Stretching zero-point energy of bromostibine

Consider the 3 bonds of bromostibine (SMILES [Br][SbH2]), leaving out all other motion: 1 is Sb–Br (2.547 Å, a = 1.34 Å⁻¹); 2 and 3 are Sb–H (1.718 Å, a = 1.41 Å⁻¹). With Δrᵢ a bond's extension and aᵢ its Morse parameter, let xᵢ = aᵢΔrᵢ ∈ ℝ, pᵢ = −i∂/∂xᵢ and yᵢ = 1 − exp(−xᵢ). Wilson's kinetic matrix and B3LYP/def2-TZVPP force constants, rounded and without couplings under 0.4%, give symmetric matrices g and f. In cm⁻¹, H = p·gp + y·fy, with

p·gp = 0.634p₁² + 33.5(p₂² + p₃²) − 0.041(p₁p₂ + p₁p₃),
y·fy = 23100y₁² + 27600(y₂² + y₃²) + 620(y₁y₂ + y₁y₃).

Bound its lowest eigenvalue E. All claims are about this model, not about experiment.

Bounds, including any figure marked "at least", are rounded outwards (lower ones down, upper ones up); within lower bounds, ε and d·η/2 are rounded up, and the bonds' energies down, while the full N is shrunk slightly. The percentages below come from the printed numbers.

Uncoupled, each bond would be a Morse oscillator with energy √(gᵢᵢfᵢᵢ) − gᵢᵢ/4, in all 120.85968 + 2·953.18623 = 2027.23214. Since |2gᵢⱼpᵢpⱼ| ≤ ε(gᵢᵢpᵢ² + gⱼⱼpⱼ²) for ε = |gᵢⱼ|/√(gᵢᵢgⱼⱼ), and likewise for f, paying for the cross terms leaves the shares (0.99, 0.995, 0.995) of the gᵢᵢ and (0.974, 0.987, 0.987) of the fᵢᵢ. So E ≥ 118.67 + 2·944.56 = 2007.79, and with one quantum in bond 1 the next level is at least 2244.21.

Completing a square with any vector field F(x) gives p·gp ≥ div F − F·g⁻¹F. Take F = N(y − η) for a matrix N with diagonal d, so that div F = Σdᵢ(1 − yᵢ), and put η = f⁻¹d/2. What remains is a quadratic form, and

E ≥ tr N − d·η/2 whenever f − Nᵀg⁻¹N ⪰ 0.

For N = diag(118.3, 960.1, 960.1) that matrix has the pivots 1030, 44.1, 8.38, and E ≥ 2038.5 − 16.81. The choice N = √(gf) makes the matrix vanish. Its trace is half the sum of the harmonic frequencies 242.0, 1923.1, 1923.1, which before their rounding is at least 2044.110570. It has d = (120.99, 961.56, 961.56) and η = (0.00215, 0.0174, 0.0174), whose unrounded values give d·η/2 ≤ 16.856886. A rounded version that passes the test exactly is N = [120.99, −0.34, −0.34; 9.16, 961.55, 0; 9.16, 0, 961.55], which gives 2027.233.

From above, take the product of exp(−bᵢ(1 − mᵢ)xᵢ + bᵢyᵢ), with b = (190.9, 28.7, 28.7) and means ⟨y⟩ = m = (0.00215, 0.0174, 0.0174). Its energy is 1005.1060 (kinetic) + 1005.3122 (variances) + 16.8655 (m·fm). Ritz's method multiplies it by polynomials in y. Each distance below is to the best opposite bound, 2027.253721 or 2027.253722, relative to the anharmonic correction 16.856886.

method | bound | distance | time
N diagonal | ≥ 2021.69 | 33% | 20 ms
N full (9 entries) | ≥ 2027.253684 | 0.00023% | 3 ms
degree 0 (1 function) | ≤ 2027.284 | 0.18% | 20 ms
degree 2 (10 functions) | ≤ 2027.25417 | 0.0027% | 20 ms
degree 4 (35 functions) | ≤ 2027.253723 | 1.2×10⁻⁵% | 20 ms
degree 6 (84 functions) | ≤ 2027.253722 | 5.9×10⁻⁶% | 20 ms

Temple's inequality, with the variance 3.602×10⁻⁵ at degree 6 and the next level's bound 2244.21, gives E ≥ 2027.253721. That beats the full N. So 2027.253721 ≤ E ≤ 2027.253722 for bromostibine, and the uncoupled value is too low by at least 0.021.

Forcing some entries of N to zero, and maximizing its trace again, shows what the 2 kinds of pair with the largest |NᵢⱼNⱼᵢ| are worth; the loss is the fall in the lower bound. Couplings are relative to the geometric mean of the diagonal, and the correlation of the y's is the Ritz state's.

pairs | bonds | in g | in f | correlation | loss
(1,2) (1,3) | Sb–Br, Sb–H | −0.004 | 0.012 | −0.005 | 3.8
(2,3) | Sb–H, Sb–H | 0 | 0 | 2×10⁻⁵ | <0.3

For other masses, recalculate the full N, and the Ritz value at degree 6 with b and m adapted to the new g. A deuteron on bond 2 makes g₂₂ = 16.89 and 1752.5975 ≤ E ≤ 1752.5976.

Gaps and ratios use the printed bounds unless stated. Intermediate decimals and uncertified values are each rounded from full precision. The final lower bound is from Temple's inequality. The rounded N that is printed proves less.